Moment hierarchy for a compass-type model on the Cairo pentagonal lattice, K = (1, 1, 1)

Spins 1/2 with Pauli matrices σ = (X, Y, Z) sit on the infinite Cairo pentagonal lattice (the dual of the tiling 3².4.3.4). Its 2D cell has six sites (A1, A2, B1 to B4), and B3(0,−1) is B3 shifted by (0,−1) cells. Each cell's ten bonds form three symmetry classes:
class 1, K₁ = 1: x-bonds A1–B1, A2–B3(0,−1); y-bonds A1–B2, A2–B4 (making three-site paths)
class 2, K₂ = 1: x-bonds A1–B4(−1,0), A2–B2; y-bonds A1–B3, A2–B1(1,−1) (making three-site paths)
class 3, K₃ = 1: z-bonds B1–B2(0,1), B3–B4 (making dimers)
H = Σ K σᵞᵢσᵞⱼ counts each bond once. Here γ is the bond's own axis. Bound the ground-state energy per site, e.

Bounds and proved ranges are rounded outwards (lower ends down, upper ends up), and a tiny safety margin can shift even round values. Gaps and percentages come from the printed numbers.

Let k₁, k₂, k₃ be the means of ⟨σᵞσᵞ⟩ over each class. Then e = (2/3)k₁ + (2/3)k₂ + (1/3)k₃. A symmetry that permutes the bonds' axes permutes X, Y and Z with them, by a rotation that includes time reversal if the permutation is odd. Squares give a first bound. Products are symmetrized, so that anticommuting strings cancel, and a string outside H is bounded by ±1.
Call B1 site 0 and A1, A2(−1,1), B2(0,1) sites 1 to 3, with T₁ = X₀X₁, T₂ = Y₀Y₂ and T₃ = Z₀Z₃. For V = 1.5 + T₁ + T₂ + 0.5 T₃,
  0 ≤ V² = 2.25 + 3T₁ + 3T₂ + 1.5 T₃ + T₁² + 2T₁T₂ + T₁T₃ + T₂² + T₂T₃ + 0.25 T₃².
On average T₁ = k₁, T₂ = k₂, T₃ = k₃, T₁² = 1, T₁T₂ = 0, T₁T₃ = 0, T₂² = 1, T₂T₃ = 0 and T₃² = 1, so 3k₁ + 3k₂ + 1.5 k₃ ≥ −4.5.
Multiplying by 2/9 gives e ≥ −1.0000.

Any state bounds e from above. These repeat a unit along the given cell vectors, perhaps with commuting or disjoint gates on top, so that interval arithmetic can evaluate them on the infinite lattice.
optimized unit | repeated by | e ≤
six unentangled spins | (1,0) (0,1) | −0.6666
six spins with 10 commuting gates exp(−iθSᶻSᶻ), one a bond, in local axes | (1,0) (0,1) | −0.8459
one 12-site cluster | (2,0) (0,1) | −0.8295
one 12-site cluster joined by three 4-site gates | (2,0) (0,1) | −0.8661

The matrix ⟨P†Q⟩ over any list of operators is positive semidefinite in every state. A ground state averaged over symmetries keeps its energy, so entries can be equated under translations and 4 point operations, and many vanish or coincide by spin symmetries and time reversal. Optimizing over the remaining entries, or moments, is a semidefinite program, whose dual certificate is verified in interval arithmetic. Lists are centred on A1 and B1, with 1 included, and reach is the sum of an operator's sites' distances from the centre, in bonds. For example, with A1, B1, B2, B4(−1,0) as sites 0 to 3, the matrix's real part includes
P \ Q | X₀ | X₁ | X₃ | iZ₀Y₂
X₀ | 1 | k₁ | k₂ | k₁
X₁ | k₁ | 1 | ⟨X₁X₃⟩ | 0
X₃ | k₂ | ⟨X₁X₃⟩ | 1 | 0
iZ₀Y₂ | k₁ | 0 | 0 | 1

rung | operators added (how many at each centre) | moments | e ≥ | relative gap to −0.8661 | uncertified k₁, k₂, k₃ | seconds
1 | X, Y, Z to reach 1 (15+12); H's own bond strings to reach 1 (4+3) | 4 | −1.0001 | 15% | −0.67, −0.67, −0.33 | <0.1
2 | X, Y, Z to reach 8 (435+429); H's own bond strings to reach 14 (168+167) | 854 | −1.0001 | 15% | −0.67, −0.67, −0.33 | 2
3 | other Pauli strings on bonds to reach 16 (1760+1720) | 876 | −0.9747 | 13% | −0.61, −0.61, −0.48 | 2
4 | products of spins two steps apart to reach 8 (1314+1278) | 1376 | −0.9634 | 11% | −0.59, −0.59, −0.53 | 6
5 | three-spin products to reach 3 (378+297) | 1379 | −0.9177 | 6.0% | −0.57, −0.58, −0.45 | 6
6 | H's own bond strings to reach 16 (220+215); products of spins two steps apart to reach 15 (4230+4167); three-spin products to reach 16 (6534+6237) | 4504 | −0.9169 | 5.9% | −0.57, −0.58, −0.45 | 110
Three-spin products live on connected triples.

Starting from rung 5's −0.9177, each group of operators is either dropped or extended by one shell, and the extensions' gains were used to choose rung 6:
operators | e ≥ if dropped | next reach (how many) | moments | e ≥ if extended
X, Y, Z | −0.9186 | not run | – | –
H's own bond strings | −0.9213 | 15 (208+207) | 1649 | −0.9176
other Pauli strings on bonds | −0.9187 | not run | – | –
products of spins two steps apart | −0.9211 | 9 (1566+1494) | 1428 | −0.9176
three-spin products | −0.9634 | 5 (702+648) | 1772 | −0.9176
Dropping three-spin products costs most, 0.0457 or 89% of that rung's gap. Adding other Pauli strings on bonds gained 0.0254 at first, but only 0.001 of that is lost by dropping them now.

Rung 6 raises the −1.0000 worked out above to −0.9169, with a separate certificate that isn't printed. So −0.9169 ≤ e ≤ −0.8661, which is 0.1995 to 0.2503 below the unentangled state's −0.6666. Diagonalizing 12 sites with periods (1,1) (1,−1) gives an uncertified −0.9169. Minimizing and maximizing a mean under rung 5 and e ≤ −0.8661 bounds it too.
symmetry-averaged mean | rung 6, uncertified | best trial state | proved range
k₁ | −0.573 | −0.540 | −0.684 to −0.373
k₂ | −0.575 | −0.543 | −0.686 to −0.374
k₃ | −0.455 | −0.434 | −0.706 to −0.144

At other values of K₃, rung 5 and a state with commuting gates, its repeating unit and angles chosen afresh for each row, give these bounds, beside the rung's uncertified means:
K₃ | e ≥ | e ≤ | relative gap | k₁ | k₂ | k₃
0.25 | −0.8312 | −0.7813 | 6.4% | −0.61 | −0.61 | −0.21
0.5 | −0.8531 | −0.7935 | 7.5% | −0.60 | −0.60 | −0.31
0.75 | −0.8825 | −0.8158 | 8.2% | −0.59 | −0.59 | −0.39
1.25 | −0.9580 | −0.8830 | 8.5% | −0.56 | −0.56 | −0.51
1.5 | −1.0029 | −0.9258 | 8.3% | −0.54 | −0.54 | −0.56
2 | −1.1045 | −1.0278 | 7.5% | −0.50 | −0.50 | −0.65